A ground-state bootstrap for the XZ chain in a field

Each site n ∈ ℤ has a spin ½, with Pauli matrices Xₙ, Yₙ, Zₙ, and

H = Σₙ [−XₙXₙ₊₁ + 0.75 ZₙZₙ₊₁ − 0.75 Zₙ].

Without a trial state, bound ⟨Zₙ⟩ and the energy per site, e, in every translation-invariant ground state.

Bounds are rounded outwards (lower ones down, upper ones up). Widths and percentages come from the printed bounds.

A ground state is stationary and no local operator A can lower its energy, so ⟨[H, A]⟩ = 0 and ⟨A†[H, A]⟩ ≥ 0. Here

[H, Xₙ] = 2i(−0.75Yₙ + 0.75Zₙ₋₁Yₙ + 0.75YₙZₙ₊₁),
[H, Yₙ] = 2i(0.75Xₙ − Xₙ₋₁Zₙ − 0.75Zₙ₋₁Xₙ − 0.75XₙZₙ₊₁ − ZₙXₙ₊₁),
[H, Zₙ] = 2i(Xₙ₋₁Yₙ + YₙXₙ₊₁).

A semidefinite program over locally translation-invariant density matrices on three spins gives only ⟨Zₙ⟩ ≥ −1. Each line adds one equation, or the real part of one inequality, rescaled and with its strings translated to the origin. It was picked for its gain and brevity, from up to 12 violated ones tried at that step. Its value at the previous optimum and the program's new bound follow.
- A = 2X₁X₂ + iX₁Y₂ + iY₁X₂: ⟨18Z₁ + 4X₁X₂ − 2Y₁Y₂ − 15Z₁Z₂ − 3Z₁Z₃ + 6Z₁Z₂Z₃⟩ ≥ 6 (was −42.00), and now ⟨Zₙ⟩ ≥ −0.354.
- A = X₁ + iY₁ + X₂: ⟨25Z₁ + 5X₁X₂ + 3Y₁Y₂ − 18Z₁Z₂ + 4X₁Z₂X₃ + 3Y₁Y₂Z₃ + 3Z₁X₂X₃⟩ ≥ 6 (was −4.68), and now ⟨Zₙ⟩ ≥ −0.245.
- A = X₁Y₂: ⟨4Z₁ − 3X₁X₂ + 3Y₁Y₂ + 3X₁X₂Z₃ + 4X₁Z₂X₃ − 3Z₁Y₂Y₃⟩ = 0 (was 1.81), and now ⟨Zₙ⟩ ≥ −0.231.
- A = 2X₁ + iY₁ − iY₁Z₂: ⟨30Z₁ + 8X₁X₂ − 21Z₁Z₂ − 6Z₁Z₃ − 4X₁X₂Z₃ + 3Z₁Z₂Z₃⟩ ≥ 12 (was 6.65), and now ⟨Zₙ⟩ ≥ −0.195.

Starting afresh from ⟨Zₙ⟩ ≤ 1:
- A = Y₁ + 2Y₂ + 2iX₁Z₂: ⟨39Z₁ + 84X₁X₂ − 40Y₁Y₂ − 70Z₁Z₂ − 32X₁X₃ − 12Z₁Z₃⟩ ≥ 44 (was −43.00), and now ⟨Zₙ⟩ ≤ 0.588.
- A = 2X₁ − iY₁Z₂ − iZ₁Y₂: ⟨15Z₁ + 2X₁X₂ + 3Y₁Y₂ − 18Z₁Z₂ + 8X₁X₃ − 6Z₁Z₃⟩ ≥ 6 (was −3.78), and now ⟨Zₙ⟩ ≤ 0.538.
- A = X₁Y₂: ⟨4Z₁ − 3X₁X₂ + 3Y₁Y₂ + 3X₁X₂Z₃ + 4X₁Z₂X₃ − 3Z₁Y₂Y₃⟩ = 0 (was 1.14), and now ⟨Zₙ⟩ ≤ 0.513.
- A = X₁ − 2iY₂ + 2X₁Z₂: ⟨7Z₁ + 70X₁X₂ − 18Y₁Y₂ − 42Z₁Z₂ − 32X₁X₃ − 6X₁X₂Z₃ − 8X₁Z₂X₃ − 6Z₁Y₂Y₃ − 12Z₁Z₂Z₃⟩ ≥ 32 (was 29.33), and now ⟨Zₙ⟩ ≤ 0.510.

Starting afresh from e ≤ 1.716:
- A = Z₁ − 2X₁X₂ − 2iY₁X₂: ⟨40Z₁ + 23X₁X₂ − 3Y₁Y₂ − 36Z₁Z₂ − 8X₁X₃ + 4X₁Z₂X₃ + 3Y₁Y₂Z₃ − 3Z₁X₂X₃ + 12Z₁Z₂Z₃⟩ ≥ 20 (was −94.22), and now e ≤ 0.001.
- A = Y₁Y₂ − Z₁Z₂: ⟨3Z₁ + 8X₁X₂ − 3Z₁Z₂ + 8X₁X₃⟩ ≥ 0 (was −8.00), and now e ≤ −0.086.
- A = 2Z₁ + X₁X₂ − 2iY₁X₂: ⟨5Z₁ + 29X₁X₂ + 3Y₁Y₂ − 9Z₁Z₂ − 16X₁X₃ − 4X₁Z₂X₃ − 3Y₁Y₂Z₃ + 3Z₁X₂X₃ − 6Z₁Z₂Z₃⟩ ≥ 10 (was −12.41), and now e ≤ −0.315.

The state may be averaged over complex conjugation and over the Pauli strings that commute with H, which settles many equations. With the remaining ones that fit the window (for single strings A within it), and the inequalities of all A on k adjacent spins, the bounds are as follows. Widths are those of e, relative to the estimate |e| ≈ 1.20089 from the trial state below.

spins | k | equations | ⟨Zₙ⟩ | e | width / |e| | time
3 | 2 | 2 | −0.108 to 0.459 | −1.310 to −0.691 | 52% | 0.08 s
4 | 3 | 10 | −0.034 to 0.301 | −1.264 to −0.922 | 28% | 0.2 s
5 | 3 | 44 | −0.001 to 0.272 | −1.242 to −0.976 | 22% | 0.5 s
6 | 3 | 184 | 0.009 to 0.265 | −1.220 to −1.005 | 18% | 7 s

A matrix-product state of bond dimension 32 has ⟨Zₙ⟩ = 0.1483 and proves e ≤ −1.20089. On six spins:

conditions | ⟨Zₙ⟩
equations only | −0.894 to 0.506
equations, k = 1 | −0.149 to 0.506
equations, k = 2 | −0.016 to 0.393
equations, k = 3 | 0.009 to 0.265
e ≤ −1.20089 only | 0.030 to 0.226
equations, k = 3, e ≤ −1.20089 | 0.074 to 0.198

The interval from commutators, of width 0.256, is 1.3 times wider than the one from the trial energy, of width 0.196. On six spins positivity alone gives e ≥ −1.220, and commutators add nothing to these digits. Without a trial state, the best bounds are 0.009 ≤ ⟨Zₙ⟩ ≤ 0.265 and −1.220 ≤ e ≤ −1.005. They come from the first table's row for six spins. The programs' certificates are not printed.